Bosons with frustrated hopping on the sawtooth chain at filling 1

Each site of the infinite sawtooth chain (a base chain of A sites, with a tip B joined to both ends of each base bond) holds any number of bosons, n = b†b. An A site (1/2 of all) has 2 tip bonds and 2 base bonds, and a B site has 2 tip bonds.
H = Σ_tip K_ij + Σ_base K_ij + Σ u_i, with K_ij = b_i†b_j + h.c. and u = 5n(n − 1).
Bound e, the lowest energy per site at mean density ⟨n⟩ = 1.

Bounds and percentage ranges are rounded outwards (lower ends down, upper ends up). Gaps and other percentages come from the printed numbers.

Anderson's bound writes H as a sum of overlapping cluster Hamiltonians h, each at least its lowest level. A chemical potential handles the density: replacing u by v = u − 3.4n shifts e by −3.4. Each h conserves N = Σ n, so small N can be diagonalized (levels at or near the minimum are rounded down, to certified floors). For the tail of large N, h is bounded by a sum of one-site floors, since ±K_ij ≤ n_i + n_j.
A tip bond, from A to B, has h = K₁₂ + ¼v₁ + ½v₂. On |0, 2⟩, |1, 1⟩, |2, 0⟩ it is [1.6, √2, 0; √2, −2.55, √2; 0, √2, 0.8]. For N = 0…3 the lowest levels are 0, −2.362, −3.422, −2.589. For whole n the floor is 1.25n² − 3.1n ≥ 3n − 7.2 on A and 2.5n² − 5.2n ≥ 3n − 6.4 on B, so h ≥ 3N − 13.6, which is at least −1.6 from N = 4 on.
A base bond has h = K₁₂ + ¼(v₁ + v₂). On |0, 2⟩, |1, 1⟩, |2, 0⟩ it is [0.8, √2, 0; √2, −1.7, √2; 0, √2, 0.8]. For N = 0…3 the lowest levels are 0, −1.85, −2.8085, −2.455. For whole n the floor is 1.25n² − 3.1n ≥ 0.7n − 2.6 on each end, so h ≥ 0.7N − 5.2, which is at least −2.4 from N = 4 on.
So e ≥ 3.4 − 3.422 + 1/2 × (−2.8085) ≥ −1.427.

For the star of bonds around an A site, let h be 0.87u − 3.12n at the centre, plus the mean of u − 3.62n + 2K over its 2 tip neighbours, plus the mean of 0.13u − 0.5n + K over its 2 base neighbours. For N = 0…11 the lowest levels are 0, −4.116, −6.515, −8.123, −8.724, −9.08, −9.0854, −8.811, −8.231, −7.365, −6.214, −4.78. For whole n the floor is 4.35n² − 10.47n ≥ 2n − 8.12 on the centre, 2.5n² − 5.31n ≥ 2n − 4.81 on each of 2 tips and 0.325n² − 1.075n ≥ 2n − 7.25 on each of 2 tips, so h ≥ 2N − 32.24, which is at least −8.24 from N = 12 on. The stars add up to H with u replaced by u − 3.62n, so e ≥ 3.62 + 1/2 × (−9.0854) ≥ −0.923.

Trial states bound e from above. The best Gutzwiller product of one-site states that was found has probabilities P(0), P(1), … ≈ 0.041, 0.919, 0.040, <0.001, … with |⟨b⟩| = 0.47 on A, and n = 1 on B; its phases are optimized over a 4-site cell. From its unrounded amplitudes, on-site energy 0.2038 and hopping −0.2206 give e ≤ −0.016. Products of clusters of 2 sites, holding 1/2 of the tip bonds, give −0.192. Matrix-product states of bond dimension 2, 4, 8 and 12 give −0.248, −0.443, −0.443 and −0.443.

In the table, a cluster's bonds first have equal weights within a class, each with its share of its ends. Then each u, n and bond gets its own weight. The chemical potential is optimized for every entry. Sectors up to the listed N (lower for a row's smaller clusters) are certified one by one. A star's rim is the bonds among its tips. An asterisk means that the tail's floor is reached, so a higher N could do better. Gaps from the reweighted bounds to −0.443 are relative to T = 0.759, the size of the hopping energy in the matrix-product state.
clusters | sites | N ≤ | states in the largest sector | e ≥ (equal) | e ≥ (reweighted) | gap | seconds
bonds | 2, 2 | 24 | 25 | −1.422 | −1.406 | 127% | 0.4
pairs of adjacent bonds of one class | 3, 3, 3 | 7 | 36 | −1.154 | −1.081 | 84% | 0.4
triangles | 3 | 7 | 36 | −0.584 | −0.584 | 19% | 0.06
stars | 5, 3 | 12 | 1820 | −0.989 | −0.921 | 63% | 8
stars with their rims | 5, 3 | 12 | 1820 | −0.534 | −0.473* | 4.0% | 7

For the stars with their rims, leaving the weights of n, of u or of the bonds unoptimized gives −0.514, −0.528 or −0.528. With all weights free, also making equivalent sites agree on every P(n) up to n = 4 gives −0.472. Thus −0.472 ≤ e ≤ −0.443, and the Gutzwiller bound is too high by 56% to 61% of T.

With the hopping scaled by s, using reweighted stars with their rims:
s | e ≥ | Gutzwiller e ≤ | its largest |⟨b⟩|
1/4 | −0.036 | 0.000 | 0
1/2 | −0.136 | 0.000 | 0
3/4 | −0.285 | 0.000 | 0
5/4 | −0.688 | −0.103 | 0.67
3/2 | −0.927 (limited by the tail) | −0.233 | 0.76
2 | −1.455 (limited by the tail) | −0.590 | 0.86
As e is concave in s, the true hopping energy at s = 1 is at least (−0.927 + 0.443)/0.5 = −0.968 and at most (−0.443 + 0.285)/0.25 = −0.632.